Bounds on the magnetization curve of the spin-1/2 Heisenberg antiferromagnet on a modulated square lattice, J = (1/3, 2/3, 1)

Spins 1/2 sit on an infinite square lattice with a periodic pattern of couplings. Its 2D cell has five sites (A1 to A4, B), and B(−1,0) is B shifted by (−1,0) cells. Each cell's ten bonds form three symmetry classes:
class 1, J₁ = 1/3: A1–A4, A2–A3 (making dimers)
class 2, J₂ = 2/3: A1–B(−1,0), A2–B, A3–B(0,1), A4–B (making four-arm stars)
class 3, J₃ = 1: A1–A2, A1–A3(−1,0), A2–A4(0,1), A3–A4(1,1) (making squares)
H = Σ J Sᵢ·Sⱼ − h Σ Sᶻᵢ counts each bond once, with ħ = 1. Bound the ground-state energy per site e at every h ≥ 0, and the field h* at which all spins become polarized.

Decimal bounds and ranges are rounded outwards (lower ends down, upper ends up). Gaps come from the rounded bounds.

Let c₁, c₂, c₃ be the mean of ⟨S·S⟩ over each class, and m that of ⟨Sᶻ⟩, which by site letter is m = (4/5)m(A) + (1/5)m(B). Then e = (2/15)c₁ + (8/15)c₂ + (4/5)c₃ − hm. A piece with total spin T has Tᶻ ≤ T, so any rising line under its levels, plotted against T, is an operator inequality in Tᶻ. Averaged over the piece's symmetry copies, it holds for these means in any state. S₁, S₂, … are a piece's spins as listed, and a sum of spins shares its letter with its quantum number.

The bond A1–A4 has levels −3/4, 1/4 at T = 0, 1, so c₁ ≥ max[−3/4, 2m(A) − 3/4].
The bond A1–B(−1,0) likewise gives c₂ ≥ max[−3/4, m(A) + m(B) − 3/4].
The bond A1–A2 likewise gives c₃ ≥ max[−3/4, 2m(A) − 3/4].
(a) On the three-arm star {A1, A2, A3(−1,0), B(−1,0)}, K = S₂+S₃+S₄ and T = S₁+K give S₁·K = (1/2)T(T+1) − (1/2)K(K+1) − 3/8. Its lowest level for each T is −3/4, −5/4, 3/4 at T = 0, 1, 2, and Tᶻ averages to 3m(A) + m(B). So
  c₂ + 2c₃ ≥ max[−5/4, 6m(A) + 2m(B) − 13/4].
(b) On the square {A1, B, A2, A4} (opposite corners first), K = S₁+S₂, L = S₃+S₄ and T = K+L give K·L = (1/2)T(T+1) − (1/2)L(L+1) − (1/2)K(K+1). Its lowest level for each T is −2, −1, 1 at T = 0, 1, 2, and Tᶻ averages to 3m(A) + m(B). So
  c₁ + 2c₂ + c₃ ≥ max[−2, 3m(A) + m(B) − 2, 6m(A) + 2m(B) − 3].
(c) The square {A1, A4(0,1), A2, A3(−1,0)} (opposite corners first) has the levels of (b), and Tᶻ averages to 4m(A). So
  4c₃ ≥ max[−2, 4m(A) − 2, 8m(A) − 3].

Minimizing e under these, with c₁ ≤ 1/4, c₂ ≤ 1/4, c₃ ≤ 1/4, |m(A)| ≤ 1/2 and |m(B)| ≤ 1/2, gives a broken line:
h | optimal c₁, c₂, c₃ | optimal m(A), m(B) | e ≥
0 to 4/9 | −3/4, −5/12, −5/12 | 0, 0 | −59/90
4/9 to 2/3 | −3/4, −1/4, −1/2 | 0, 1/4 | −19/30 − (1/20)h
2/3 to 2 | 1/4, −3/4, −1/4 | 1/4, −1/4 | −17/30 − (3/20)h
2 to 8/3 | −1/4, −1/4, −1/4 | 1/4, 1/4 | −11/30 − (1/4)h
8/3 to 3 | −1/4, 0, −1/4 | 1/4, 1/2 | −7/30 − (3/10)h
above 3 | 1/4, 1/4, 1/4 | 1/2, 1/2 | 11/30 − (1/2)h
As e is concave in h, and its slope is at least −1/2, only the corners need proof, each by a positive combination of the inequalities. For example:
  h = 0: e = (2/45)c₁ + (16/45)(c₂ + 2c₃) + (4/45)(c₁ + 2c₂ + c₃) ≥ −1/30 − 4/9 − 8/45 = −59/90
  h = 2: e = (4/15)(c₂ − m(A) − m(B)) + (4/15)(c₃ − 2m(A)) + (2/15)(c₁ + 2c₂ + c₃ − 3m(A) − m(B)) + (2/5)(c₃ − m(A)) ≥ −1/5 − 1/5 − 4/15 − 1/5 = −13/15
  h = 3: e = (1/15)(−m(B)) + (2/15)(c₁ − 2m(A)) + (8/15)(c₂ − m(A) − m(B)) + (4/5)(c₃ − 2m(A)) ≥ −1/30 − 1/10 − 2/5 − 3/5 = −17/15

Trial states give upper bounds. In the cone state the spins have azimuth 0° at A1, 180° at A2, 0° at A3, 180° at A4, 0° at B, advancing by 180° and 180° per cell along the axes, and one polar angle θ. So e ≤ −(11/30) sin²θ + (11/30) cos²θ − (1/2)h cos θ, which is least at cos θ = (15/44)h, up to 1.
State 1 has each class-3 square at its lowest level with T = Tᶻ = 0, and the other spins up: c₁ = 0, c₂ = 0, c₃ = −1/2 and m = 1/10, so e ≤ −2/5 − (1/10)h.
State 2 has each class-3 square at its lowest level with T = Tᶻ = 1, shared equally by its sites, and the other spins up: c₁ = 1/16, c₂ = 1/8, c₃ = −1/4 and m = 3/10, so e ≤ −1/8 − (3/10)h.
State 3 has all spins up: c₁ = 1/4, c₂ = 1/4, c₃ = 1/4 and m = 1/2, so e ≤ 11/30 − (1/2)h.

The pieces are added one at a time below. Gaps are relative to 0.400, the size of the trial energy at h = 0. The last column is what the inequalities allow once e is at most the trial energy, before that is rounded.
h | e ≥ from bonds | with (a) | with (b) | with (c) | e ≤ | gap | m over its saturated value
0 | −1.100 | −0.700 | −0.656 | −0.656 | −0.400 (state 1) | 64% | ≤ 0.47
0.5 | −1.100 | −0.709 | −0.665 | −0.659 | −0.450 (state 1) | 52% | ≤ 0.54
1 | −1.100 | −0.784 | −0.747 | −0.717 | −0.500 (state 1) | 54% | ≤ 0.64
1.5 | −1.100 | −0.864 | −0.837 | −0.792 | −0.575 (state 2) | 54% | ≤ 0.75
2 | −1.100 | −0.954 | −0.927 | −0.867 | −0.725 (state 2) | 36% | 0.08 to 0.82
2.5 | −1.100 | −1.044 | −1.017 | −0.992 | −0.899 (cone) | 23% | 0.25 to 0.94

Above h = 3 the lower bound equals the polarized state's energy, so h* ≤ 3. The cone is lower than that state up to h = 44/15. Small tilts εu, with u = 5, −5, 5, −5, 4 on A1, A2, A3, A4, B and reversed with each step along the first or second axis, do better. As Σ(uᵢ − uⱼ)² is 200, 324 and 400 by class, they change a cell's energy by ε²/2 times hΣSᵢuᵢ² − ΣJSᵢSⱼ(uᵢ − uⱼ)² = 58h − 512/3, which is negative for h < 256/87. So 2.942 ≤ h* ≤ 3.000.